Bottom of the lowest band, from local energies, in a hexagonal lattice with space group P3̄m1

A particle in the infinite continuum has H = −∇² + V, where

V = 0.2 C₁ − 0.05 C₂
C₁ = cos z
C₂ = cos(x + z) + cos(y − z) + cos(x − y − z)

The coordinates are the phases bᵢ·r of the cell's reciprocal basis, so ∇² = ∂x² + ∂x∂y + ∂y² + 0.25∂z², with energies in units of ħ²b₁²/2m. Reciprocal vectors G = (h, j, l) have integer entries, and |G|² = h² + hj + j² + 0.25l². Bound the least energy E₀, which is measured from V's mean.

Bounds are rounded outwards (lower ones down, upper ones up). Percentages come from the printed numbers.

Term by term V ≥ −(0.2×1 + 0.05×3) = −0.35, and subdividing the cell proves V ≥ v = −0.305. To improve on E₀ ≥ −0.305, write H = (∇ + ∇S)†·(∇ + ∇S) + ε, with S real and periodic. Here ε = V + ∇²S − |∇S|² is the local energy of exp(−S). The first term is nonnegative and annihilates exp(−S), so min ε ≤ E₀ ≤ max ε (Barta).

Build S from C₁ and C₂. Each symmetrized wave C below has −∇²C = tC, so its coefficient in ∇Cᵢ·∇Cⱼ is that in CᵢCⱼ times (tᵢ + tⱼ − t)/2.

wave | t | size at most
C₁ | 0.25 | 1
C₂ | 1.25 | 3
C₃ = cos x + cos y + cos(x − y) | 1 | 3
C₄ = cos 2z | 1 | 1
C₅ = cos(x + 2z) + cos(y − 2z) + cos(x − y − 2z) | 2 | 3
C₆ = cos(x − 2z) + cos(y + 2z) + cos(x − y + 2z) | 2 | 3
C₇ = cos(2x − y) + cos(x − 2y) + cos(x + y) | 3 | 3
C₈ = cos(2x + 2z) + cos(2y − 2z) + cos(2x − 2y − 2z) | 5 | 3

C₁² = 1/2 + (1/2) C₄, so |∇C₁|² = 1/8 − (1/8) C₄
C₁C₂ = (1/2) C₃ + (1/2) C₅, so ∇C₁·∇C₂ = (1/8) C₃ − (1/8) C₅
C₂² = 3/2 + C₆ + C₇ + (1/2) C₈, so |∇C₂|² = 15/8 + (1/4) C₆ − (1/4) C₇ − (5/8) C₈

For S = s₁C₁ + s₂C₂, ε has mean −0.125 s₁² − 1.875 s₂², and its terms include C₁ times 0.2 − 0.25 s₁ and C₂ times −0.05 − 1.25 s₂.

The coefficients 0.8 and −0.04 would make ∇²S cancel V. Tuned for a term-by-term estimate, S = 0.38 C₁ − 0.04 C₂ gives
ε = −0.02105 + 0.105 C₁ + 0.0038 C₃ + 0.01805 C₄ − 0.0038 C₅ − 0.0004 C₆ + 0.0004 C₇ + 0.001 C₈.
The waves add up to at most 0.15125 in size, so E₀ ≥ −0.1723.

Tuned for the true minimum, S = 0.49 C₁ − 0.036 C₂ gives
ε = −0.0324425 + 0.0775 C₁ − 0.005 C₂ + 0.00441 C₃ + 0.0300125 C₄ − 0.00441 C₅ − 0.000324 C₆ + 0.000324 C₇ + 0.00081 C₈.
Subdivision proves −0.1018 ≤ ε ≤ 0.086 everywhere.

Since min ε is concave in S, it can be maximized numerically, and then proved by subdivision. The listed waves join S in order of their terms' sizes in the last ε above. The shortfall is measured from the upper end of −0.0684413 ≤ E₀ ≤ −0.0684412, which Ritz's method and a Schur complement give in 796 fully symmetric functions (the ground state is positive, so it has that symmetry).

waves in S | rounded coefficients of C₁, C₂ | E₀ ≥ | relative shortfall | time
C₁ and C₂ | 0.48, −0.035 | −0.1010 | 48% | 66 ms
+ C₃, C₄ | 0.58, −0.037 | −0.0830 | 21% | 0.1 s
+ C₅, C₆, C₇, C₈ | 0.63, −0.039 | −0.0750 | 9.6% | 2.4 s
+ 8 more from the previous row's ε | 0.70, −0.039 | −0.06933 | 1.3% | 0.7 s
+ 16 more from the previous row's ε | 0.71, −0.039 | −0.068512 | 0.10% | 1.4 s

Add one wave to C₁ and C₂ and optimize again. C₃ with a rounded coefficient of 0.0075 gives E₀ ≥ −0.0909 (removing 31% of the shortfall), C₄ with 0.033 gives −0.0899 (34%), C₅ with −0.0042 gives −0.0917 (29%), C₆ with 0.0020 gives −0.0990 (6.1%), C₇ with −0.00044 gives −0.0983 (8.3%) and C₈ with 0.00048 gives −0.0991 (5.8%).

Second-order perturbation theory gives −0.2²×(1/2)/0.25 − 0.05²×(3/2)/1.25 ≈ −0.08300, which is provably too low, by about 21% of |E₀|.